Frustrating spins 7/2 on an edge-capped tetrahedron

All 5 sites have spin s = 7/2. H = Σ J Sᵢ·Sⱼ over 8 bonds:
J = 4 on 1–4, 2–4
J = 1 on 1–3, 1–5, 2–3, 2–5
J = x on 1–2, 3–4
As x rises from 0, bound the first point x* at which the ground state's total spin changes.

Bounds are rounded outwards (lower ones down, upper ones up), and the intercepts and slopes of the states' lines are rounded up. Percentages come from the printed bounds.

Write H = A + xB. For x ≤ 0, Lieb–Mattis applies to the sublattices {1,2} and {3,4,5}, of spins 2×7/2 = 7 and 3×7/2 = 21/2, so S = 7/2. Let E be the lowest energy with S = 7/2, and F that of the other 17 sectors. Certified diagonalization (0.1 s) gives, at x = 0:
S | multiplets | energy ≥ | slope ⟨B⟩ ≤
1/2 | 80 | −143.247 | 19.169
3/2 | 154 | −149.787 | 20.782
5/2 | 216 | −156.377 | 22.424
7/2 | 260 | −163.009 | 24.086
9/2 | 280 | −156.547 | 23.543
11/2 | 280 | −148.575 | 22.863
13/2 | 264 | −139.037 | 22.036
The 11 sectors left out have energy ≥ −127.848.

Split B into solvable pieces:
  S₁·S₂ ≥ −(7/2)×(7/2 + 1) = −15.75
  S₃·S₄ ≥ −(7/2)×(7/2 + 1) = −15.75
So B ≥ −15.75 − 15.75 = −31.5. By Weyl, F ≥ −156.547 − 31.5x while E's state at x = 0 gives E ≤ −163.008 + 24.086x, so x* ≥ 6.461/55.586 ≥ 0.116.

E and F are concave, so they lie above their chords and below their states' lines ⟨A⟩ + x⟨B⟩. The spin holds while one of E's lines is under F's chords, and has changed once one of F's lines is under E's chords. A coarse scan first finds the spin changed at x = 2, so start there.
x = 2: E ≥ −117.921 with line −146.748 + 14.415x, and F ≥ −118.388 (S = 5/2) with line −141.868 + 11.741x.
  −163.008 + 24.086x minus F's chord is −6.461 at 0 and 3.552 at 2, so x* ≥ 2×6.461/10.013 ≥ 1.29.
  −141.868 + 11.741x minus E's chord is 21.141 at 0 and −0.465 at 2, so x* ≤ 2×21.141/21.606 ≤ 1.96.
x = 1.5: E ≥ −127.694 with line −160.947 + 22.17x, and F ≥ −125.841 (S = 5/2) with line −151.662 + 17.215x.
  [0, 1.5] is safe: at worst, at 1.5, −127.692 < −125.841.
  −160.947 + 22.17x minus F's chord is −1.851 at 1.5 and 1.781 at 2, so x* ≥ 1.5 + 0.5×1.851/3.632 ≥ 1.75.
  −141.868 + 11.741x minus E's chord is 3.4375 at 1.5 and −0.465 at 2, so x* ≤ 1.5 + 0.5×3.4375/3.9025 ≤ 1.95.
x = 1.8: E ≥ −121.371 with line −156.372 + 19.446x, and F ≥ −121.035 (S = 5/2) with line −147.264 + 14.573x.
  [1.5, 1.8] is safe: at worst, at 1.8, −121.369 < −121.035.
  −156.372 + 19.446x minus F's chord is −0.3342 at 1.8 and 0.908 at 2, so x* ≥ 1.8 + 0.2×0.3342/1.2422 ≥ 1.853.
  −141.868 + 11.741x minus E's chord is 0.6368 at 1.8 and −0.465 at 2, so x* ≤ 1.8 + 0.2×0.6368/1.1018 ≤ 1.916.
x = 1.9: E ≥ −119.52 with line −152.604 + 17.414x, and F ≥ −119.641 (S = 5/2) with line −144.87 + 13.28x.
  −152.604 + 17.414x minus F's chord is −0.2238 at 1.8 and 0.1236 at 1.9, so x* ≥ 1.8 + 0.1×0.2238/0.3474 ≥ 1.864.
  −144.87 + 13.28x minus E's chord is 0.405 at 1.8 and −0.118 at 1.9, so x* ≤ 1.8 + 0.1×0.405/0.523 ≤ 1.878.
x = 1.87: E ≥ −120.0529 with line −153.935 + 18.1189x, and F ≥ −120.0448 (S = 5/2) with line −145.6523 + 13.694x.
  [1.8, 1.87] is safe: at worst, at 1.87, −120.052 < −120.045.
  −153.935 + 18.1189x minus F's chord is −0.007857 at 1.87 and 0.13191 at 1.9, so x* ≥ 1.87 + 0.03×0.007857/0.139767 ≥ 1.8716.
  −145.6523 + 13.694x minus E's chord is 0.00838 at 1.87 and −0.1137 at 1.9, so x* ≤ 1.87 + 0.03×0.00838/0.12208 ≤ 1.8721.

So 1.8716 ≤ x* ≤ 1.8721. The width is 0.027% of the lower end, and Weyl's bound reached 6.2% of that end. To first order in x, S = 5/2 would cross at (−156.377 + 163.009)/(24.086 − 22.424) ≈ 3.99. Classical spins start to cant near 1.60. Further diagonalization finds a ground state with S = 5/2 at x = 1.88 and 2; S = 1/2 at x = 3; S = 3/2 at x = 5; S = 5/2 at x = 10.